Raising a lower bound with T1 and T2 operators, a few at a time: 6 electrons in 6 orbitals of triplet meta-xylylene with its C6–C7 bond stretched to 3.45 Å

Triplet meta-xylylene (C₈H₈, SMILES [CH2]c1cccc([CH2])c1, with its heavy atoms numbered from the left), with its C6–C7 bond stretched from 1.38 to 3.45 Å. Bond lengths in Å: C7–H14 1.08. We keep 6 electrons in 6 localized ROHF/6-31G orbitals of the triplet, and freeze the other 50. Filled in the mean field: 1 = σ(C7–H14), 2 = σ(C6–C7). Half filled: 3 = p(C7), 4 = p(C1). Empty: 5 = σ*(C6–C7), 6 = σ*(C7–H14).

Let a_p and b_p remove an up and a down electron from orbital p, and E_pq = a_p†a_q + b_p†b_q. Then H = Σ h_pq E_pq + ½ Σ (pq|rs) (E_pq E_rs − δ_qr E_ps) is defined by these rounded integrals, with h_pq = h_qp and (pq|rs) = (qp|rs) = (rs|pq). Any others are set to zero. That can drop small repulsion integrals, apart from their mean field, which we add to h. With that and the rounding, this H is only a model of the active space. Energies are in millihartree.
h11 = −2540, h22 = −1689, h33 = −2034, h44 = −807, h55 = −1628, h66 = −1590, h12 = −25, h15 = 13, h16 = −207, h25 = 384, h26 = −36, h56 = 16
(11|11) = 688, (11|22) = 302, (11|33) = 490, (11|44) = 81, (11|55) = 314, (11|66) = 635, (22|22) = 378, (22|33) = 328, (22|44) = 118, (22|55) = 394, (22|66) = 293, (33|33) = 569, (33|44) = 83, (33|55) = 342, (33|66) = 467, (44|44) = 438, (44|55) = 124, (44|66) = 80, (55|55) = 431, (55|66) = 305, (66|66) = 640
(12|12) = 22, (13|13) = 52, (15|15) = 23, (16|16) = 151, (23|23) = 19, (25|25) = 184, (26|26) = 18, (35|35) = 19, (36|36) = 27, (56|56) = 18
(11|12) = −20, (11|15) = 17, (11|16) = 18, (11|25) = −145, (11|26) = 40, (11|56) = 4, (22|12) = 20, (22|15) = −19, (22|16) = 49, (22|25) = 5, (22|26) = −11, (33|12) = 13, (33|15) = −5, (33|16) = 107, (33|25) = −158, (33|56) = 24, (44|12) = 2, (44|15) = −3, (44|16) = 2, (44|25) = 29, (44|26) = −3, (44|56) = −3, (55|12) = 19, (55|15) = −17, (55|16) = 62, (55|25) = 19, (55|26) = −13, (55|56) = 2, (66|12) = −24, (66|15) = 18, (66|16) = −16, (66|25) = −139, (66|26) = 37, (66|56) = 8
(12|15) = −22, (12|16) = 26, (12|25) = −10, (12|26) = 2, (12|56) = −8, (13|23) = 15, (13|35) = −11, (13|36) = 32, (15|16) = −13, (15|25) = 7, (15|26) = −6, (15|56) = 12, (16|25) = −41, (16|26) = −21, (16|56) = 15, (23|35) = −18, (23|36) = 7, (25|26) = −9, (25|56) = −18, (26|56) = −14, (35|36) = −4

E₀ is the lowest energy of this finite-basis H for 6 electrons with total spin 1. ⟨H⟩ is linear in the moments γ_pq = ⟨E_pq⟩ and Γ(pq|rs) = ⟨E_pq E_rs⟩ − δ_qr γ_ps, the spin-free one- and two-electron reduced density matrices (RDMs). As H is real, we can take the state to be real, with γ_pq = γ_qp and Γ(pq|rs) = Γ(rs|pq) = Γ(qp|sr). Minimizing ⟨H⟩ over all values of the moments that meet a chosen set of necessary conditions is a semidefinite program, and gives a lower bound (the variational 2-RDM method, or bootstrap).

Our operators are the excitations E_pq, the triplet excitations M_pq = √6 b_p†a_q, the singlet pairs S_pq = b_q a_p + b_p a_q, the triplet pairs T_pq = √6 a_q a_p, the hole pairs S† and T†, and c_p = √2 a_p and c†. The square roots only clear fractions. Averaging a state over all directions of its spin leaves γ and Γ unchanged, so we always do so, for trial states too. Then γ and Γ determine the averages of our operators' products, through ⟨a_p†a_q⟩ = γ_pq/2, ⟨a_p†b_r†b_s a_q⟩ = [2Γ(pq|rs) + Γ(ps|rq)]/6 and ⟨a_p†a_r†a_s a_q⟩ = [Γ(pq|rs) − Γ(ps|rq)]/6, and the same with a and b exchanged.

The N-representability conditions that we impose are:
- Sum rules, two for the number of electrons and one for the total spin: Σ γ_pp = 6, Σ_r Γ(pq|rr) = 5γ_pq and Σ Γ(pq|qp) = −10.
- The square O†O has ⟨O†O⟩ ≥ 0 for every real combination O of the operators in a chosen basis, so that their moment matrix ⟨A†B⟩ is positive semidefinite. It has a block for each type of operator, and the constant 1 counts as type E. Complete blocks give the P (S, T), Q (S†, T†) and G (E, M) conditions.

For a cubic operator O, the three-body terms cancel in the anticommutator {O†, O} = O†O + OO†, which we take as its square. So ⟨{O†, O}⟩ ≥ 0 is one more condition on the same moments (Erdahl). Cubic operators in the basis get blocks of their own, with entries ⟨{A†, B}⟩. The blocks Ec and Ma hold the products E_pq c_r (spin 1/2) and M_pq a_r (spin 3/2), and if complete they give the T2 condition. Sc and Ta hold S_pq c_r (spin 1/2) and T_pq a_r (spin 3/2), and give T1. Not all are independent, as S_pq c_r + S_qr c_p + S_rp c_q = 0.

This H is small enough to diagonalize, so we do that first. To make a trial state, we take the main kets of the exact lowest state, and optimize and round their amplitudes. This trial state, which we don't normalize, gives an upper bound. In its kets, pq creates the singlet pair a_p†b_q† + a_q†b_p†, pp creates a_p†b_p†, and a lone p creates a_p†.
ψ = 500|11 22 3 4⟩ − 268|11 55 3 4⟩ − 180|11 35 2 4⟩ − 81|11 25 3 4⟩ − 43|22 66 3 4⟩ + 24|11 56 3 4⟩ + 23|22 36 1 4⟩ + 23|55 66 3 4⟩ − 19|22 35 1 4⟩ − 15|23 55 1 4⟩ + 15|35 66 2 4⟩ + 12|11 36 2 4⟩ − 11|36 55 1 4⟩ − 10|12 56 3 4⟩ − 9|12 66 3 4⟩ + 9|16 22 3 4⟩ + 8|13 22 4 5⟩ + 8|25 66 3 4⟩ + 7|22 56 3 4⟩ + 6|11 23 4 6⟩ − 6|13 55 2 4⟩ − 5|15 66 3 4⟩ + 5|26 55 3 4⟩ − 4|11 66 3 4⟩ − 4|13 66 2 4⟩ − 4|22 55 3 4⟩ − 3|12 36 4 5⟩ − 3|22 36 4 5⟩
Its energy is U ≈ −7151.651. The orbitals hold 1.98, 1.48, 1.00, 1.00, 0.52 and 0.02 electrons. By the gap we mean U minus the lower bound, and by a gain or loss a rise or fall of the lower bound. We also use E₀ to judge our progress and decide when to stop.

We start with every linear and quadratic operator in the basis. The bound is then −7158.88.

At each step we look for single operators or small groups that would rule out the current minimizer, and shortlist them, mainly by cheap estimates that use ψ. We try each candidate by solving again, and keep the one that raises the bound most per operator. Those that we show or work through are picked afterwards: the winner, and a sample that favours large gains and violations. Choices are made before rounding, and ties or very near ties are broken arbitrarily. Gains, losses and computed bounds follow from the rounded gaps, so a very small gain or loss shows as zero. Moments, matrix entries, weights and other diagnostics are each rounded from unrounded values, so they can disagree in the last digits, or show as zero when small. Numbers are computed in floating point unless they are called proved. Proved bounds are rounded outwards, and the windows between them come from the printed numbers. By the minimizer we mean the optimal moments, taken near their analytic centre if they aren't unique.

The dual solution is a certificate: it writes ⟨H⟩ as the bound plus nonnegative terms, such as weighted squares. A term's slack is its value in ψ, so the slacks add up to the gap and show where the bound, or ψ, falls short. In a tight certificate, an operator's square can therefore have a large weight only if the operator nearly annihilates ψ. A certificate's split into squares isn't unique, so squares that we quote in different places can come from different splits. In tables, O combines the new operators, and perhaps some already in the basis, so that its square has a negative average at the minimizer.

Step 1. The gap is 7.23. We try 26 candidates, and show 7.
Slack in each block or other part of the certificate, leaving out any that rounds to zero: E 1.9, M 3.3, S 0.8, S† 0.6, T 0.6.
Terms with most slack, taking at most one from each block: the square of M66 + 0.77 M11 + 0.59 M25 − 0.31 M52 + … with weight 18 has 2.0; the square of E13 + 0.85 E36 + 0.24 E23 + 0.2 E32 + … with weight 40 has 0.7.
add | O | ⟨{O†, O}⟩ | in ψ | gain
E42c5 | E42c5 | −0.19 | 0.043 | 0.00
E45c2 | E45c2 | −0.12 | 0.061 | 0.00
M22a5, M32a3, M33a5, M52a5 | M22a5 − 0.9 M52a5 + 0.3 M32a3 − 0.3 M33a5 | −0.43 | 0.28 | 1.16
S22c3, S23c5, S35c2, S55c3 | S23c5 − S35c2 − 0.2 S22c3 + 0.2 S55c3 | −0.67 | 0.32 | 1.58
S24c5 | S24c5 | −0.19 | 0.043 | 0.00
S35c2, S55c3 | S35c2 − 0.2 S55c3 | −0.15 | 0.10 | 0.70
T15a6 | T15a6 | −0.012 | 0.0063 | 0.06
We keep S22c3, S23c5, S35c2 and S55c3. To see why S35c2 and S22c3 go together, note that S35c2|11 35 2 4⟩ = S22c3|11 22 3 4⟩ and S35c2|11 25 3 4⟩ = −0.5 S22c3|11 22 3 4⟩. In ψ, |11 35 2 4⟩, |11 25 3 4⟩ and |11 22 3 4⟩ have amplitudes −180, −81 and 500, so they cancel in S35c2 + 0.28 S22c3. Its square averages to 0.055 in ψ, against 0.43 for S35c2 alone. The new certificate has S22c3 in the square of S35c2 − 0.86 S23c5 − 0.33 S55c3 + 0.33 S22c3, with weight 5.4, and its cross terms with S22c3 supply −13 of the coefficient −36 of Γ(23|35) in ⟨H⟩.

Step 2. The gap is 5.65. We try 31 candidates, and show 8.
(a) The minimizer has Γ(35|53) = −0.05 (−0.12 in ψ; coefficient 19 in ⟨H⟩) and Γ(25|52) = −0.07 (−0.13 in ψ; coefficient 184 in ⟨H⟩). For A = M32a5,
⟨{A†, A}⟩ = 3γ33 − 2Γ(22|33) + Γ(22|55) − Γ(23|32) − Γ(25|52) − 2Γ(33|55) − Γ(35|53) = −0.19
So O = A has ⟨{O†, O}⟩ = −0.19, against 0.010 in ψ.
Adding M32a5 gains 0.96.
(b) The minimizer has Γ(22|22) = 1.43 (1.34 in ψ). For A = M22a3,
⟨{A†, A}⟩ = 3γ22 − 3Γ(22|22) − Γ(22|33) − 2Γ(23|32) = −0.08
So O = A has ⟨{O†, O}⟩ = −0.080, against 0.16 in ψ.
Adding M22a3 gains 0.21.
Gains from other candidates: E42c5 → 0.04; E42c5, E45c2 and E45c5 → 0.48; M22a3, M52a3 and M53a5 → 0.95; M53a5 → 0.55; S22c4, S24c5 and S45c2 → 0.48; T23a5 → 1.00.
We keep T23a5, which takes three electrons from σ(C6–C7), p(C7) and σ*(C6–C7).

Step 3. The gap is 4.65. We try 31 candidates, and show 10.
Terms with most slack: the square of M66 − 0.74 M16 + 0.69 M11 − 0.19 M56 + … with weight 30 has 0.8; the square of E13 + 0.92 E36 + 0.25 E23 + 0.19 E32 + … with weight 34 has 0.7; the square of S13† + 0.3 S23† − 0.21 S35† + 0.13 S36† with weight 20 has 0.20.
(a) The minimizer has γ22 = 1.494 (1.475 in ψ) and Γ(25|52) = −0.112 (−0.133 in ψ; coefficient 184 in ⟨H⟩). For A = T13a6 and B = T23a5,
⟨{A†, A}⟩ = 6 − 3γ11 − 3γ33 − 3γ66 + Γ(11|33) + Γ(11|66) − Γ(13|31) − Γ(16|61) + Γ(33|66) − Γ(36|63) = −0.002
⟨{A†, B}⟩ = Γ(12|65) − Γ(15|62) = 0.016, ⟨{B†, B}⟩ = 6 − 3γ22 − 3γ33 − 3γ55 + Γ(22|33) + Γ(22|55) − Γ(23|32) − Γ(25|52) + Γ(33|55) − Γ(35|53) = 0
So O = A − 0.9B has ⟨{O†, O}⟩ = −0.031, against 0.0089 in ψ.
Adding T13a6 gains 0.16.
(b) The minimizer has Γ(24|42) = −0.88 (−0.79 in ψ; coefficient 0 in ⟨H⟩). For A = E42c5,
⟨{A†, A}⟩ = 2γ44 + Γ(22|55) + 2Γ(24|42) − Γ(44|55) = −0.16
So O = A has ⟨{O†, O}⟩ = −0.16, against 0.043 in ψ.
Adding E42c5 gains 0.00. The new minimizer satisfies this square mainly by moving Γ(24|42) from −0.88 to −0.77.
(c) The minimizer has Γ(45|54) = −0.38 (−0.30 in ψ; coefficient 0 in ⟨H⟩). For A = S45c2,
⟨{A†, A}⟩ = 4 − 2γ22 − 2γ44 − 2γ55 + Γ(22|44) + Γ(22|55) + 2Γ(44|55) + 2Γ(45|54) = −0.12
So O = A has ⟨{O†, O}⟩ = −0.12, against 0.061 in ψ.
Adding S45c2 gains 0.00. The new minimizer satisfies this square mainly by moving Γ(45|54) from −0.38 to −0.28.
Gains from other candidates: E54c4 → 0.04; S11c2 and S16c5 → 0.13; S24c5 → 0.00; S35c1 → 0.05; S36c5 → 0.09; T15a6 → 0.14; T23a6 → 0.04.
We keep T13a6, which takes three electrons from σ(C7–H14), p(C7) and σ*(C7–H14). Since T13a6 takes an electron from the nearly empty σ*(C7–H14), and its adjoint puts an electron into the nearly full σ(C7–H14), both nearly annihilate ψ, and its square averages to only 0.013 there. The new certificate has T13a6 in the square of T13a6 − 0.79 T23a5, with weight 10, and its cross terms with T13a6 supply all of the coefficient −16 of Γ(12|65) in ⟨H⟩.

Step 4. The gap is 4.49. We try 48 candidates, and show 7.
Slack by part: E 1.70, M 1.65, S 0.42, S† 0.43, T 0.02, Sc 0.18, Ta 0.09.
The off-diagonal moments that lower the minimizer's energy most, relative to ψ, are Γ(16|25) = 0.08 (0.03 in ψ; coefficient −82 in ⟨H⟩), Γ(11|25) = 0.030 (0.020 in ψ; coefficient −290 in ⟨H⟩), Γ(13|36) = −0.10 (−0.07 in ψ; coefficient 64 in ⟨H⟩) and Γ(16|16) = −0.182 (−0.168 in ψ; coefficient 151 in ⟨H⟩).
Gains from some candidates: E42c5 → 0.00; E54c4 → 0.05; M12a6, M21a5 and M21a6 → 0.08; M12a6, M21a6 and M31a3 → 0.07; S13c2 → 0.08; S24c5 → 0.00; T15a6 → 0.10.
A larger group can help where its members can't. So when progress is slow, we may also add many of a block's operators at once, and repeatedly drop those that the certificate needs least. Of the groups along the way that are small enough for one step (never over 14) and keep over 15% of the gain that the pruning starts with, we take the one that gains most per operator. Blocks that are hardly violated or lack fewer than four operators are left out. A dash means that the operators added gain too little to be worth pruning, or that pruning left no such group. In blocks Ec, Ma and Sc the pruning starts from only 64 of the missing operators.
block | lowest eigenvalue if complete | missing operators | gain from all | group left by pruning | its gain | per operator
Ec | −0.28 | 216 | 4.02 | – | – | –
Ma | −0.054 | 90 | 1.71 | M33a6, M61a5, M61a6 | 0.46 | 0.15
Sc | −0.28 | 86 | 3.52 | S11c3, S13c6, S16c5, S35c1, S36c1, S66c3 | 0.54 | 0.090
Ta | −0.020 | 18 | 0.25 | T12a6, T15a6 | 0.12 | 0.060
We keep M33a6, M61a5 and M61a6.

Step 5. The gap is 4.03. We try 48 candidates, and show 4.
Gains from some candidates: M15a6 → 0.11; S15c6 and S16c5 → 0.09; S24c5 → 0.00; T15a6 → 0.10.
We again add many operators at once and prune them. In blocks Ec, Ma and Sc the pruning starts from only 64 of the missing operators.
block | lowest eigenvalue if complete | missing operators | gain from all | group left by pruning | its gain | per operator
Ec | −0.29 | 216 | 3.56 | – | – | –
Ma | −0.062 | 87 | 1.25 | M11a6, M12a6, M15a6, M21a6, M31a3 | 0.64 | 0.13
Sc | −0.29 | 86 | 3.06 | S11c2, S16c2, S16c5, S22c1, S22c5, S44c2, S55c2, S56c2, S66c1, S66c2, S66c5 | 0.92 | 0.084
Ta | −0.028 | 18 | 0.20 | – | – | –
We keep M11a6, M12a6, M15a6, M21a6 and M31a3.

Step 6. The gap is 3.39. We try 31 candidates, and show 5.
Terms with most slack: the square of M61a6 + 0.7 M11a6 − 0.28 M21a6 + 0.09 M61a5 + … with weight 47 has 0.5; the square of E13 + 0.94 E36 + 0.34 E23 − 0.23 E53 + … with weight 28 has 0.5; the square of M16 − 0.11 M66 − 0.1 M26 − 0.09 M61 + … with weight 118 has 0.23.
Gains from some candidates: E54c4 → 0.06; M21a5 → 0.11; S13c5 → 0.04; S24c5 → 0.00; T12a6, T15a6 and T25a6 → 0.06.
We again add many operators at once and prune them. In blocks Ec, Ma and Sc the pruning starts from only 64 of the missing operators.
block | lowest eigenvalue if complete | missing operators | gain from all | group left by pruning | its gain | per operator
Ec | −0.27 | 216 | 2.92 | – | – | –
Ma | −0.053 | 82 | 0.61 | M11a2, M51a6 | 0.16 | 0.080
Sc | −0.28 | 86 | 2.47 | S11c2, S11c5, S11c6, S12c5, S16c2, S16c5, S22c1, S22c6, S33c5, S33c6, S55c2, S66c1, S66c2, S66c5 | 0.94 | 0.067
Ta | −0.019 | 18 | 0.08 | – | – | –
We keep M21a5, which takes two electrons from σ(C7–H14) and σ*(C6–C7) and puts one into σ(C6–C7).

Step 7. The gap is 3.28. We try 51 candidates, and show 9.
Slack by part: E 1.46, M 0.22, S 0.26, S† 0.31, Ma 0.78, Sc 0.20, Ta 0.05.
Off the diagonal, the energy is lowered most by Γ(25|25) = −0.733 (−0.717 in ψ; coefficient 184 in ⟨H⟩), Γ(11|25) = 0.029 (0.020 in ψ; coefficient −290 in ⟨H⟩) and Γ(16|25) = 0.055 (0.032 in ψ; coefficient −82 in ⟨H⟩).
The minimizer has Γ(33|55) = 0.501 (0.523 in ψ) and γ22 = 1.490 (1.475 in ψ). For A = S35c2, B = S55c3, C = S22c3 and D = S35c1,
⟨{A†, A}⟩ = 4 − 2γ22 − 2γ33 − 2γ55 + Γ(22|33) + Γ(22|55) + 2Γ(33|55) + 2Γ(35|53) = 0.37078
⟨{A†, B}⟩ = 2γ25 + 2Γ(23|35) − 2Γ(25|55) = 1.0942, ⟨{B†, B}⟩ = 8 − 4γ33 − 8γ55 + 4Γ(33|55) + 4Γ(55|55) = 3.516
⟨{A†, C}⟩ = 2γ25 − 2Γ(22|25) − 2Γ(23|35) − 2Γ(25|33) = −1.0929, ⟨{B†, C}⟩ = 4Γ(25|25) = −2.933, ⟨{C†, C}⟩ = 8 − 8γ22 − 4γ33 + 4Γ(22|22) + 4Γ(22|33) = 3.578
⟨{A†, D}⟩ = −2γ12 + Γ(12|33) + Γ(12|55) = −0.0186, ⟨{B†, D}⟩ = 2γ15 + 2Γ(13|35) − 2Γ(15|55) = 0.122, ⟨{C†, D}⟩ = −2Γ(12|52) = −0.036, ⟨{D†, D}⟩ = 4 − 2γ11 − 2γ33 − 2γ55 + Γ(11|33) + Γ(11|55) + 2Γ(33|55) + 2Γ(35|53) = 0.76
So O = A − 0.18B + 0.16C + 0.06D has ⟨{O†, O}⟩ = −0.0012, against 0.0089 in ψ.
Adding S35c1 gains 0.04.
Other candidates:
add | O | ⟨{O†, O}⟩ | in ψ | gain
E54c4 | E54c4 | −0.0091 | 0 | 0.05
M23a5, M53a5, M63a6 | M53a5 + M63a6 + 0.2 M23a5 | −0.041 | 0.013 | 0.04
M51a6 | M21a6 + M51a6 + 0.6 M11a6 − 0.1 M31a3 | −0.023 | 0.032 | 0.06
S24c5 | S24c5 | −0.16 | 0.043 | 0.00
S35c6 | S23c5 − 0.15 S22c3 + 0.15 S55c3 − 0.06 S35c6 | −0.0027 | 0.013 | 0.02
S36c5 | S23c5 + 0.16 S55c3 − 0.14 S22c3 + 0.1 S36c5 | −0.011 | 0.016 | 0.09
T14a5, T14a6 | T14a6 + 0.1 T14a5 | −0.0045 | 0.016 | 0.00
T14a5, T14a6, T45a6 | T14a6 + 0.1 T14a5 − 0.05 T45a6 | −0.0094 | 0.014 | 0.00
We keep S36c5, which takes three electrons from p(C7), σ*(C6–C7) and σ*(C7–H14).

Step 8. The gap is 3.19. We try 39 candidates, and show 7.
The minimizer has Γ(24|42) = −0.88 (−0.79 in ψ; coefficient 0 in ⟨H⟩). For A = S24c5,
⟨{A†, A}⟩ = 4 − 2γ22 − 2γ44 − 2γ55 + 2Γ(22|44) + Γ(22|55) + 2Γ(24|42) + Γ(44|55) = −0.16
So O = A has ⟨{O†, O}⟩ = −0.16, against 0.043 in ψ.
Adding S24c5 gains 0.00. The new minimizer satisfies this square mainly by moving Γ(24|42) from −0.88 to −0.76.
Other candidates:
add | O | ⟨{O†, O}⟩ | in ψ | gain
E42c5 | E42c5 | −0.16 | 0.043 | 0.00
E54c4 | E54c4 | −0.0092 | 0 | 0.05
M61a2 | M11a6 − 0.05 M12a6 − 0.05 M31a3 + 0.04 M21a5 + 0.03 M15a6 + 0.02 M61a2 | −0.00074 | 0.0076 | 0.07
M62a6, M65a6 | M65a6 + 0.3 M62a6 | −0.011 | 0.017 | 0.06
S13c2 | S35c2 − 0.17 S55c3 + 0.16 S22c3 − 0.1 S13c2 | −0.0073 | 0.011 | 0.07
S44c2 | S44c2 | −0.037 | 0 | 0.05
We keep M61a2, which takes two electrons from σ(C7–H14) and σ(C6–C7) and puts one into σ*(C7–H14).

Step 9. The gap is 3.12. We try 48 candidates, and show 8.
The minimizer has Γ(11|55) = 0.998 (1.031 in ψ) and γ22 = 1.490 (1.475 in ψ). For A = T15a6, B = T12a6 and C = T25a6,
⟨{A†, A}⟩ = 6 − 3γ11 − 3γ55 − 3γ66 + Γ(11|55) + Γ(11|66) − Γ(15|51) − Γ(16|61) + Γ(55|66) − Γ(56|65) = −0.002
⟨{A†, B}⟩ = −3γ25 + Γ(11|25) − Γ(12|51) + Γ(25|66) − Γ(26|65) = −0.009, ⟨{B†, B}⟩ = 6 − 3γ11 − 3γ22 − 3γ66 + Γ(11|22) + Γ(11|66) − Γ(12|21) − Γ(16|61) + Γ(22|66) − Γ(26|62) = 0.013
⟨{A†, C}⟩ = −3γ12 + Γ(12|55) + Γ(12|66) − Γ(15|52) − Γ(16|62) = 0.015, ⟨{B†, C}⟩ = 3γ15 + Γ(12|25) − Γ(15|22) − Γ(15|66) + Γ(16|65) = 0.035, ⟨{C†, C}⟩ = 6 − 3γ22 − 3γ55 − 3γ66 + Γ(22|55) + Γ(22|66) − Γ(25|52) − Γ(26|62) + Γ(55|66) − Γ(56|65) = 0.21
So O = A + 0.6B − 0.2C has ⟨{O†, O}⟩ = −0.014, against 0.0091 in ψ.
Adding T12a6, T15a6 and T25a6 gains 0.02.
Other candidates:
add | O | ⟨{O†, O}⟩ | in ψ | gain
E42c5 | E42c5 | −0.15 | 0.043 | 0.00
E54c4 | E54c4 | −0.0093 | 0 | 0.05
M51a6 | M21a6 + M51a6 + 0.7 M11a6 + 0.1 M21a5 − 0.1 M31a3 | −0.022 | 0.029 | 0.05
S13c2 | S35c2 − 0.17 S55c3 + 0.16 S22c3 − 0.1 S13c2 | −0.0078 | 0.011 | 0.07
S24c5 | S24c5 | −0.15 | 0.043 | 0.00
S35c1 | S35c2 − 0.9 S23c5 + 0.3 S22c3 − 0.3 S55c3 + 0.1 S35c1 − 0.1 S36c5 | −0.0094 | 0.031 | 0.05
S45c2 | S45c2 | −0.10 | 0.061 | 0.00
We keep S13c2, which takes three electrons from σ(C7–H14), σ(C6–C7) and p(C7). The new certificate has S13c2 in the square of S35c2 − 0.83 S23c5 − 0.31 S55c3 − 0.07 S13c2 + …, with weight 6.6, and its cross terms with S13c2 supply −2.5 of the coefficient −10 of Γ(15|33) in ⟨H⟩.

Step 10. The gap is 3.05. We try 42 candidates, and show 6.
The minimizer has Γ(14|41) = −0.979 (−0.991 in ψ; coefficient 0 in ⟨H⟩) and Γ(46|64) = −0.005 (−0.013 in ψ; coefficient 0 in ⟨H⟩). For A = T14a6, B = T14a5 and C = T24a6,
⟨{A†, A}⟩ = 6 − 3γ11 − 3γ44 − 3γ66 + Γ(11|44) + Γ(11|66) − Γ(14|41) − Γ(16|61) + Γ(44|66) − Γ(46|64) = 0.0017
⟨{A†, B}⟩ = −3γ56 + Γ(11|56) − Γ(15|61) + Γ(44|56) − Γ(45|64) = −0.076, ⟨{B†, B}⟩ = 6 − 3γ11 − 3γ44 − 3γ55 + Γ(11|44) + Γ(11|55) − Γ(14|41) − Γ(15|51) + Γ(44|55) − Γ(45|54) = 0.90
⟨{A†, C}⟩ = −3γ12 + Γ(12|44) + Γ(12|66) − Γ(14|42) − Γ(16|62) = 0.049, ⟨{B†, C}⟩ = Γ(12|56) − Γ(16|52) = 0.10, ⟨{C†, C}⟩ = 6 − 3γ22 − 3γ44 − 3γ66 + Γ(22|44) + Γ(22|66) − Γ(24|42) − Γ(26|62) + Γ(44|66) − Γ(46|64) = 0.89
So O = A + 0.1B − 0.1C has ⟨{O†, O}⟩ = −0.0074, against 0.013 in ψ.
Adding T14a5, T14a6 and T24a6 gains 0.00.
Other candidates:
add | O | ⟨{O†, O}⟩ | in ψ | gain
E54c4 | E54c4 | −0.0093 | 0 | 0.05
M25a6 | M21a6 + 0.06 M12a6 + 0.06 M21a5 + 0.03 M25a6 − 0.026 M31a3 | −0.00043 | 0.013 | 0.05
S13c5 | S23c5 + 0.17 S55c3 − 0.13 S22c3 + 0.1 S13c5 + 0.1 S36c5 | −0.0074 | 0.011 | 0.09
S24c5 | S24c5 | −0.14 | 0.043 | 0.00
T14a5, T14a6, T45a6 | T14a6 + 0.1 T14a5 − 0.04 T45a6 | −0.0079 | 0.013 | 0.00
We keep S13c5, which takes three electrons from σ(C7–H14), p(C7) and σ*(C6–C7). The new certificate has S13c5 in the square of S35c2 − 0.96 S23c5 − 0.35 S55c3 − 0.16 S13c5 + …, with weight 5.8, and its cross terms with S13c5 supply 5.3 of the coefficient 26 of Γ(12|33) in ⟨H⟩.

Step 11. The gap is 2.963. We try 49 candidates, and show 4.
Gains from some candidates: E54c4 → 0.050; M51a6 and M55a6 → 0.106; S24c5 → 0.000; T12a6 and T15a6 → 0.002.
We again add many operators at once and prune them. In blocks Ec, Ma and Sc the pruning starts from only 64 of the missing operators.
block | lowest eigenvalue if complete | missing operators | gain from all | group left by pruning | its gain | per operator
Ec | −0.26 | 216 | 2.498 | – | – | –
Ma | −0.036 | 80 | 0.364 | M51a6, M52a6, M55a6 | 0.160 | 0.053
Sc | −0.26 | 83 | 2.075 | S11c3, S11c5, S11c6, S13c6, S16c2, S22c5, S33c1, S33c2, S36c1, S44c2, S55c2, S66c2, S66c3, S66c5 | 0.597 | 0.043
Ta | −0.012 | 18 | 0.024 | – | – | –
We keep M51a6, M52a6 and M55a6.

Step 12. The gap is 2.803. We try 51 candidates, and show 5.
Gains from some candidates: E22c4, E24c2 and E44c4 → 0.000; E42c5 → 0.000; E54c4 → 0.063; M22a6 → 0.011; S11c3, S13c6, S23c1, S36c1 and S66c3 → 0.402.
We again add many operators at once and prune them. In blocks Ec, Ma and Sc the pruning starts from only 64 of the missing operators.
block | lowest eigenvalue if complete | missing operators | gain from all | group left by pruning | its gain | per operator
Ec | −0.25 | 216 | 2.338 | – | – | –
Ma | −0.035 | 77 | 0.204 | M11a2, M22a3, M51a5, M53a5, M62a6, M63a6 | 0.071 | 0.012
Sc | −0.25 | 83 | 1.927 | S11c3, S13c6, S26c3, S33c2, S36c1, S44c2, S66c3 | 0.412 | 0.059
Ta | −0.011 | 18 | 0.014 | – | – | –
We keep S11c3, S13c6, S23c1, S36c1 and S66c3.

Step 13. The gap is 2.401. We try 29 candidates, and show 9.
Off the diagonal, the energy is lowered most by Γ(16|25) = 0.056 (0.032 in ψ; coefficient −82 in ⟨H⟩), Γ(11|25) = 0.026 (0.020 in ψ; coefficient −290 in ⟨H⟩), Γ(25|33) = 0.014 (0.010 in ψ; coefficient −316 in ⟨H⟩) and Γ(13|36) = −0.088 (−0.067 in ψ; coefficient 64 in ⟨H⟩).
The minimizer has γ22 = 1.481 (1.475 in ψ) and Γ(13|31) = −0.983 (−0.989 in ψ; coefficient 52 in ⟨H⟩). For A = T13a6, B = T23a5 and C = T12a3,
⟨{A†, A}⟩ = 6 − 3γ11 − 3γ33 − 3γ66 + Γ(11|33) + Γ(11|66) − Γ(13|31) − Γ(16|61) + Γ(33|66) − Γ(36|63) = 0.0074
⟨{A†, B}⟩ = Γ(12|65) − Γ(15|62) = 0.01119, ⟨{B†, B}⟩ = 6 − 3γ22 − 3γ33 − 3γ55 + Γ(22|33) + Γ(22|55) − Γ(23|32) − Γ(25|52) + Γ(33|55) − Γ(35|53) = 0.0170
⟨{A†, C}⟩ = 3γ26 − Γ(11|26) + Γ(12|61) + Γ(23|36) − Γ(26|33) = −0.049, ⟨{B†, C}⟩ = −3γ15 − Γ(12|25) − Γ(13|35) + Γ(15|22) + Γ(15|33) = −0.007, ⟨{C†, C}⟩ = 6 − 3γ11 − 3γ22 − 3γ33 + Γ(11|22) + Γ(11|33) − Γ(12|21) − Γ(13|31) + Γ(22|33) − Γ(23|32) = 2.10
So O = A − 0.6B + 0.02C has ⟨{O†, O}⟩ = −0.00086, against 0.0069 in ψ.
Adding T12a3 gains 0.012.
Other candidates:
add | O | ⟨{O†, O}⟩ | in ψ | gain
E23c3 | E23c3 | −0.0028 | 0 | 0.003
E54c4 | E54c4 | −0.011 | 0 | 0.065
M22a6 | M21a6 + 0.1 M21a5 − 0.1 M22a6 + 0.06 M12a6 + 0.04 M52a6 | −0.0016 | 0.012 | 0.008
S24c5 | S24c5 | −0.11 | 0.043 | 0.000
S24c5, S45c2 | S24c5 − S45c2 | −0.45 | 0.20 | 0.000
S26c3 | S36c1 − 0.33 S13c6 + 0.09 S23c1 + 0.06 S26c3 + 0.06 S66c3 − 0.056 S11c3 | −0.00036 | 0.0049 | 0.091
T13a5 | T13a6 − 0.6 T23a5 + 0.1 T13a5 | −0.0030 | 0.0059 | 0.056
T23a6 | T13a6 − 0.5 T23a5 − 0.04 T23a6 | −0.00084 | 0.0081 | 0.011
We keep S26c3, which takes three electrons from σ(C6–C7), p(C7) and σ*(C7–H14).

Step 14. The gap is 2.310. We try 31 candidates, and show 9.
Terms with most slack: the square of M61a6 + 0.21 M11a6 − 0.15 M21a6 + 0.09 M61a5 + … with weight 55 has 0.38; the square of E16 − 0.97 E66 − 0.87 E11 + 1.7 + … with weight 172 has 0.21.
The minimizer has γ22 = 1.481 (1.475 in ψ). For A = S44c2,
⟨{A†, A}⟩ = 8 − 4γ22 − 8γ44 + 4Γ(22|44) + 4Γ(44|44) = −0.043
So O = A has ⟨{O†, O}⟩ = −0.043, against 0 in ψ.
Adding S44c2 gains 0.061.
Other candidates:
add | O | ⟨{O†, O}⟩ | in ψ | gain
E42c5 | E42c5 | −0.11 | 0.043 | 0.000
E54c4 | E54c4 | −0.011 | 0 | 0.061
S24c5 | S24c5 | −0.11 | 0.043 | 0.000
S24c5, S45c2 | S24c5 − S45c2 | −0.44 | 0.20 | 0.000
S35c6 | S13c6 + 0.1 S13c5 − 0.04 S35c6 − 0.04 S66c3 + 0.035 S11c3 | −0.00042 | 0.0040 | 0.097
S56c3 | S13c6 + 0.1 S13c5 + 0.04 S36c5 − 0.04 S66c3 + 0.036 S11c3 + 0.03 S56c3 | −0.00054 | 0.0035 | 0.097
T15a6 | T15a6 | −0.0035 | 0.0063 | 0.008
T35a6 | T13a6 − 0.4 T23a5 − 0.04 T35a6 | −0.0031 | 0.0073 | 0.067
We keep S35c6, which takes three electrons from p(C7), σ*(C6–C7) and σ*(C7–H14).

Step 15. The gap is 2.213. We try 30 candidates, and show 11.
(a) The minimizer has Γ(22|44) = 1.466 (1.475 in ψ). For A = S44c2,
⟨{A†, A}⟩ = 8 − 4γ22 − 8γ44 + 4Γ(22|44) + 4Γ(44|44) = −0.044
So O = A has ⟨{O†, O}⟩ = −0.044, against 0 in ψ.
Adding S44c2 gains 0.065.
(b) The minimizer has Γ(11|33) = 1.968 (1.978 in ψ) and Γ(13|31) = −0.981 (−0.989 in ψ; coefficient 52 in ⟨H⟩). For A = T13a6, B = T13a5 and C = T35a6,
⟨{A†, A}⟩ = 6 − 3γ11 − 3γ33 − 3γ66 + Γ(11|33) + Γ(11|66) − Γ(13|31) − Γ(16|61) + Γ(33|66) − Γ(36|63) = 0.0063
⟨{A†, B}⟩ = −3γ56 + Γ(11|56) − Γ(15|61) + Γ(33|56) − Γ(35|63) = −0.045, ⟨{B†, B}⟩ = 6 − 3γ11 − 3γ33 − 3γ55 + Γ(11|33) + Γ(11|55) − Γ(13|31) − Γ(15|51) + Γ(33|55) − Γ(35|53) = 0.63
⟨{A†, C}⟩ = 3γ15 + Γ(13|35) − Γ(15|33) − Γ(15|66) + Γ(16|65) = 0.111, ⟨{B†, C}⟩ = −3γ16 − Γ(13|36) − Γ(15|56) + Γ(16|33) + Γ(16|55) = 0.08, ⟨{C†, C}⟩ = 6 − 3γ33 − 3γ55 − 3γ66 + Γ(33|55) + Γ(33|66) − Γ(35|53) − Γ(36|63) + Γ(55|66) − Γ(56|65) = 2.04
So O = A + 0.1B − 0.06C has ⟨{O†, O}⟩ = −0.0033, against 0.0054 in ψ.
Adding T13a5 and T35a6 gains 0.243, and separately they gain 0.063 and 0.080.
(c) The minimizer has Γ(11|33) = 1.968 (1.978 in ψ) and Γ(13|31) = −0.981 (−0.989 in ψ; coefficient 52 in ⟨H⟩). For A = T13a6, B = T23a5 and C = T12a3,
⟨{A†, A}⟩ = 6 − 3γ11 − 3γ33 − 3γ66 + Γ(11|33) + Γ(11|66) − Γ(13|31) − Γ(16|61) + Γ(33|66) − Γ(36|63) = 0.0063
⟨{A†, B}⟩ = Γ(12|65) − Γ(15|62) = 0.0122, ⟨{B†, B}⟩ = 6 − 3γ22 − 3γ33 − 3γ55 + Γ(22|33) + Γ(22|55) − Γ(23|32) − Γ(25|52) + Γ(33|55) − Γ(35|53) = 0.0236
⟨{A†, C}⟩ = 3γ26 − Γ(11|26) + Γ(12|61) + Γ(23|36) − Γ(26|33) = −0.050, ⟨{B†, C}⟩ = −3γ15 − Γ(12|25) − Γ(13|35) + Γ(15|22) + Γ(15|33) = −0.001, ⟨{C†, C}⟩ = 6 − 3γ11 − 3γ22 − 3γ33 + Γ(11|22) + Γ(11|33) − Γ(12|21) − Γ(13|31) + Γ(22|33) − Γ(23|32) = 2.09
So O = A − 0.5B + 0.02C has ⟨{O†, O}⟩ = −0.0011, against 0.0072 in ψ.
Adding T12a3 gains 0.025.
Gains from other candidates: E42c5 → 0.000; E54c4 → 0.064; M62a6 and M65a6 → 0.021; M65a6 → 0.017; S15c3 → 0.014; S24c5 → 0.000; S24c5 and S45c2 → 0.000; T13a5 → 0.063.
We keep T13a5 and T35a6.

Step 16. The gap is 1.970. We try 29 candidates, and show 6.
Gains from some candidates: E42c5 → 0.000; E54c4 → 0.075; M51a5 → 0.040; S24c5 → 0.000; S44c2 → 0.076; S45c2 → 0.000.
We again add many operators at once and prune them. In blocks Ec, Ma and Sc the pruning starts from only 64 of the missing operators.
block | lowest eigenvalue if complete | missing operators | gain from all | group left by pruning | its gain | per operator
Ec | −0.21 | 216 | 1.511 | – | – | –
Ma | −0.013 | 77 | 0.318 | M31a5, M31a6, M32a5, M32a6, M35a6 | 0.138 | 0.028
Sc | −0.22 | 76 | 1.234 | S15c2, S16c2, S16c5, S22c1, S44c2, S66c2 | 0.307 | 0.051
Ta | −0.010 | 16 | 0.059 | – | – | –
We keep S44c2, which takes three electrons from σ(C6–C7) and p(C1).

Step 17. The gap is 1.894. We try 45 candidates, and show 5.
Gains from some candidates: E45c2 → 0.000; E63c3 → 0.012; M51a5 → 0.043; S24c5 → 0.000; S33c2 → 0.032.
We again add many operators at once and prune them. In blocks Ec, Ma and Sc the pruning starts from only 64 of the missing operators.
block | lowest eigenvalue if complete | missing operators | gain from all | group left by pruning | its gain | per operator
Ec | −0.21 | 216 | 1.435 | – | – | –
Ma | −0.014 | 77 | 0.302 | M31a5, M31a6, M32a5, M32a6, M35a6 | 0.128 | 0.026
Sc | −0.22 | 75 | 1.158 | S11c2, S11c5, S11c6, S15c2, S16c2, S16c5, S22c1, S66c2 | 0.374 | 0.047
Ta | −0.010 | 16 | 0.051 | – | – | –
We keep S11c2, S11c5, S11c6, S15c2, S16c2, S16c5, S22c1 and S66c2.

At steps 3 and 8 we also tried adding many operators at once and pruning them, but got no better small group. With 40 operators added, the bound is −7153.171 and the gap is 1.520. We stop here to keep the program small.

Gains from completing one block: Ec → 1.061; Ma → 0.084; Sc → 0.784; Ta → 0.046.
Completing every cubic block would leave a gap of 0.409.

A cheaper search takes the candidate with the highest score per operator at each step, without trying the others. Let −v be the lowest eigenvalue that the candidate's block would have at the minimizer, and s the average in ψ of that eigenvector's square. To offset the factors √6, we divide the violations in blocks Ma and Ta by 1.5 before comparing them. From the same start, each score picks up to 14 operators, and stops sooner if it finds no candidate that fits. These are its picks, and the gap after each:
By the violation v: S24c5 → 7.23; S45c2 → 7.23; S22c3, S23c5 and S35c2 → 5.98; S22c4 → 5.94; E42c3 and E43c5 → 5.36; S55c3 → 4.68; S33c2 → 4.66; S44c2 → 4.56; S46c1 → 4.50; S14c6 → 4.44; S14c2 → 4.43.
By the relative violation v/(v + s): E14c4 → 7.23; E24c4 → 7.23; E54c4 → 7.19; E53c3 → 7.19; E13c3 → 7.19; E23c3 → 7.18; E63c3 → 7.17; S33c1 → 7.16; S33c2 → 7.16; S33c5 → 7.15; S33c6 → 7.15; E42c5 → 7.15; S45c2 → 7.15; S25c1 → 7.15.
By their product v²/(v + s): S24c5 → 7.23; S45c2 → 7.23; S22c3, S23c5, S35c2 and S55c3 → 5.21; S22c4 → 5.17; E42c3 and E43c5 → 4.68; S33c2 → 4.66; S44c2 → 4.56; S14c6 and S46c1 → 4.44; S14c2 → 4.43.
The search above, which also added many operators at once and pruned them, left 3.39 after 14 operators.

The sum-of-squares certificate for the conditions that we chose, rounded to rational numbers and verified in exact arithmetic, proves E₀ ≥ −7153.171. These are some of its main squares:
weight | operator | slack
368 | E44 + 0.32 E55 + 0.32 E22 − 2.24 + … | 0.05
53 | E55 + 0.95 E22 + 0.8 E25 − 2 + … | 0.09
69 | S16c5 − 0.86 S16c2 − 0.1 S15c2 + 0.04 S66c2 + … | 0.10
34 | S13c6 − 0.8 S36c1 − 0.59 S35c2 + 0.12 S55c3 + … | 0.08
25 | M61a6 + 0.31 M11a6 − 0.2 M21a6 − 0.11 M51a6 + … | 0.18
12 | S23c5 − 0.24 S36c1 + 0.18 S55c3 − 0.17 S22c3 + … | 0.03
Note that E44|11 22 3 4⟩ = |11 22 3 4⟩. So this ket of ψ is annihilated by E44 − 1. Its square averages to 0 in ψ, against 1.0 for E44 alone.
The sum E22 + E55 counts the electrons in σ(C6–C7) and σ*(C6–C7) together, and that number fluctuates much less than its parts: its variance is 0.0079 in ψ, against 0.64 for E55 alone.
Since S36c1 takes an electron from the nearly empty σ*(C7–H14), and its adjoint puts an electron into the nearly full σ(C7–H14), both nearly annihilate ψ, and its square averages to only 0.023 there.

With the trial state, we have proved −7153.171 ≤ E₀ ≤ −7151.651, a window of 1.520. Our earlier diagonalization gave E₀ ≈ −7151.774, so the lower bound is off by 1.397 and the upper by 0.123.